Bounds along a uniform stretch of NC¹¹⁺

Two electrons move in the continuum around fixed nuclei: N and C are a distance R apart. In atomic units Ĥ = h₁ + h₂ + 1/r₁₂ + 42/R, with h = −∇²/2 − 7/r_N − 6/r_C, and the last term of Ĥ is the Coulomb energy among the centres. The point group is C∞v, of whose rotations about the z axis only multiples of 45° are used to sort the states. Enclose the lowest singlet and triplet at R = 0.3, 0.5 and 1, and the two-electron levels between those sizes.

Bounds are rounded outwards (lower ones down, upper ones up), with a²L rounded down and the tangents' coefficients up. Gaps come from the printed numbers.

Certified lower bounds on the lowest few levels of h are:

R | 1σ | 2σ | 3σ | 1π
0.3 | −47.456 | −27.913 | −15.403 | −18.229
0.5 | −37.846 | −29.113 | −13.213 | −15.959
1 | −30.564 | −25.102 | −13.190 | −12.197

The electrons' repulsion is positive, so filling those levels gives a lower bound, called bare. Bazley's bound restores part of the repulsion, by the Cauchy–Schwarz inequality 1/r₁₂ ≥ (Q r₁₂ Q)⁻¹ on a set Q of orbital pairs. Correlated Gaussians give the upper bound. If that lies below Bazley's bound ρ on the next level of the same symmetry (or a later one, if several are treated together), their residual, weighted by the inverse kinetic energy, gives a third lower bound (Temple and Lehmann). The lowest singlet has no node and so is totally symmetric, while for other spins the lower bounds are taken over every symmetry and Gaussians are tried in the likeliest. The leading configurations' weights are uncertified. These first tables omit the Coulomb energy among the centres, and give in brackets the gap to the upper bound as a share of the trial function's mean electron repulsion W.

R | lowest singlet found | W | bare | Bazley | ρ | best enclosure
0.3 | ¹Σ⁺ (1σ)² over 99% | 4.212 | −94.912 | −90.915 (7.9%) | −71.49 | [−90.5841535, −90.5841025] (0.0012%)
0.5 | ¹Σ⁺ (1σ)² 98% | 3.368 | −75.692 | −72.386 (7.8%) | −63.67 | [−72.124264, −72.124150] (0.0034%)
1 | ¹Σ⁺ (1σ)² 98% | 3.929 | −61.128 | −57.386 (11%) | −54.58 | [−56.938242, −56.938106] (0.0035%)

R | lowest triplet found | W | bare | Bazley | ρ | best enclosure
0.3 | ³Σ⁺ 1σ 2σ over 99% | 2.572 | −75.369 | −72.825 (2.4%) | −61.19 | [−72.763994, −72.763772] (0.0086%)
0.5 | ³Σ⁺ 1σ 2σ over 99% | 1.961 | −66.959 | −65.011 (1.9%) | −49.62 | [−64.973181, −64.973073] (0.0055%)
1 | ³Σ⁺ 1σ 2σ over 99% | 1.032 | −55.666 | −54.633 (5.7%) | −42.22 | [−54.5738364, −54.5737748] (0.0060%)

R | triplet − singlet with Bazley's bounds | with the best
0.3 | [17.7591025, 18.151228] | [17.8201085, 17.8203815]
0.5 | [7.113150, 7.412927] | [7.150969, 7.151191]
1 | [2.305106, 2.8122252] | [2.3642696, 2.3644672]

Scaling lengths by R turns R²Ĥ into a kinetic energy plus R times a fixed potential, so for the total energy R²E is concave. At each size a, adding the centres' unrounded energy gives totals L ≤ E ≤ U. Chords of a²L bound R²E from below, and the trial function, of kinetic energy T, gives the tangent a²T + a(U − T)R from above. U is raised by 0.0001, which covers the rounding of T for R ≥ a/2.

a | singlet [L, U] | T | a²L | tangent | halfway to the next size
0.3 | [49.4158, 49.4160] | 51.0124 | 4.4474 | 4.5912 − 0.4789R | E(0.4) ∈ [23.1, 27.5]
0.5 | [11.8757, 11.8760] | 40.7877 | 2.9689 | 10.1970 − 14.4558R | E(0.75) ∈ [−10.7, −1.1]
1 | [−14.9383, −14.9380] | 43.9453 | −14.9383 | 43.9453 − 58.8833R | —

a | triplet [L, U] | T | a²L | tangent | halfway to the next size
0.3 | [67.2360, 67.2364] | 58.5075 | 6.0512 | 5.2657 + 2.6187R | E(0.4) ∈ [33.7, 39.1]
0.5 | [19.0268, 19.0271] | 48.7708 | 4.7567 | 12.1927 − 14.8718R | E(0.75) ∈ [−7.0, 1.9]
1 | [−12.5739, −12.5736] | 42.4356 | −12.5739 | 42.4356 − 55.0092R | —